Ground-state phase diagram of the lattice gas on the chain

The infinite chain has a site at every integer x, and R is the distance between two sites. Each site has an occupation n = 0 or 1, and H = Σ V nᵢnⱼ + Σ W nᵢnⱼnₖ − Σ μ nᵢ, counting each pair once, with couplings labelled by symmetry class. W acts on every image of the straight row 0, 1, 3 (2 per site).

class | R² | example | pairs per site
1 | 1 | 0 to 1 | 1
2 | 4 | 0 to 2 | 1

Bound the ground-state energy per site, E₀, for all real V₁, V₂, W and μ.

With spatial averages θ = ⟨n⟩, P = ⟨nᵢnⱼ⟩ and T = ⟨nᵢnⱼnₖ⟩, the energy per site is E = −μθ + V₁P₁ + V₂P₂ + 2WT. An inequality that holds in every state of a small cluster can be averaged over all the cluster's symmetry images. That makes it a linear constraint on these moments in any configuration, periodic or not. Below, a, b, c, … are the values on a cluster's sites, in order, and brackets give the classes of their pairs.

On the pair a at 0, b at 2 [in class 2], L₁ = ⟨(1−a)(1−b)⟩ = 1 − 2θ + P₂ ≥ 0.
On the pair 0, 1 [in class 1], L₂ = ⟨(1−a)(1−b)⟩ = 1 − 2θ + P₁ ≥ 0.
On the straight row a at 0, b at 1, c at 3 [bc in class 2; abc in T], L₃ = ⟨bc(1−a)⟩ = P₂ − T ≥ 0.
On the straight row 0, 1, 3 [ab in class 1; abc in T], L₄ = ⟨ab(1−c)⟩ = P₁ − T ≥ 0.
On the straight row 0, 1, 2 [ab, bc in class 1; ac in 2], the integer N = a−b+c has ⟨N⟩ = θ and ⟨N²⟩ = 3θ − 4P₁ + 2P₂, so N(N−1) ≥ 0 gives L₅ = θ − 2P₁ + P₂ ≥ 0.
On the straight row 0, 1, 3 [ab in 1; bc in 2; abc in T], L₆ = ⟨b(1−a)(1−c)⟩ = θ − P₁ − P₂ + T ≥ 0.
On the sites of L₅, (a+b+c−1)(a+b+c−2) ≥ 0 gives L₇ = 1 − 3θ + 2P₁ + P₂ ≥ 0.
On the straight row a at −1, b at 0, c at 1, d at 2, add these lines, whose means follow the arrows:
  −2(a + d) − 3(b + c) → −10θ
  2bc + ab + cd → 4P₁
  ac + bd → 2P₂
  abd + acd → 2T
Over 2⁴ states the least sum is −4, so L₈ = 2 − 5θ + 2P₁ + P₂ + T ≥ 0.

These, with the obvious T ≥ 0, enclose a polytope with 8 vertices. As E is linear, its least value at a vertex bounds E₀ from below.

vertex | k with Lₖ = 0 | θ | P₁ | P₂ | T | E
I | 1, 2, 3, 4, 5, 6 | 1 | 1 | 1 | 1 | V₁ + V₂ + 2W − μ
II | 3, 4, 5, 6 | 0 | 0 | 0 | 0 | 0
III | 2, 4, 6, 7, 8 | 1/2 | 0 | 1/2 | 0 | (V₂ − μ)/2
IV | 1, 2, 3, 4, 7, 8 | 2/3 | 1/3 | 1/3 | 1/3 | (V₁ + V₂ + 2W − 2μ)/3
V | 3, 4, 7 | 1/3 | 0 | 0 | 0 | −μ/3
VI | 1, 2, 6, 8 | 3/4 | 1/2 | 1/2 | 1/4 | (2V₁ + 2V₂ + 2W − 3μ)/4
VII | 1, 3, 5, 7, 8 | 1/2 | 1/4 | 0 | 0 | (V₁ − 2μ)/4
VIII | 1, 5, 6, 8 | 3/5 | 2/5 | 1/5 | 0 | (2V₁ + V₂ − 3μ)/5

Periodic structures realize these:
I: the full lattice.
II: the empty lattice.
III: particles only where x ≡ 0 mod 2 (2-site cell).
IV: vacancies only where x ≡ 0 mod 3 (3-site cell).
V: particles only where x ≡ 0 mod 3 (3-site cell).
VI: vacancies only where x ≡ 0 mod 4 (4-site cell).
VII: particles only where x ≡ 0, 1 mod 4 (4-site cell).
VIII: vacancies only where x ≡ 0, 1 mod 5 (5-site cell).

As all 8 are realized, the bound is always exact. A realized vertex is a ground state wherever no adjacent vertex (in brackets) is lower, for example:
VI: 2V₁ + 2V₂ + 6W ≥ μ (I), μ ≥ 2V₁ + 2W (III), 2W + μ ≥ 2V₁ + 2V₂ (IV), 3μ ≥ 2V₁ + 6V₂ + 10W (VIII).
VII: 3V₁ + 4V₂ + 8W ≥ 2μ (I), 2μ ≥ V₁ (II), 2V₂ ≥ V₁ (III), V₁ + 4V₂ + 8W ≥ 2μ (IV), 2μ ≥ 3V₁ (V), 3V₁ + 4V₂ ≥ 2μ (VIII).
VIII: 3V₁ + 4V₂ + 10W ≥ 2μ (I), 3μ ≥ 2V₁ + V₂ (II), 3V₂ + μ ≥ 4V₁ (III), 2V₁ + 6V₂ + 10W ≥ 3μ (VI), 2μ ≥ 3V₁ + 4V₂ (VII).

The last table starts from the box in which each moment has its own range, and admits the Lₖ by cluster size. It counts the region's vertices and those that a structure realizes. The searches whose results were kept took 0.02 s, with candidate clusters and inequalities already listed.

inequalities | vertices | realized | relative volume
none | 16 | 2 | 196
up to 2 sites | 16 | 2 | 131
up to 3 sites | 8 | 7 | 1.05
up to 4 sites | 8 | 8 | 1.00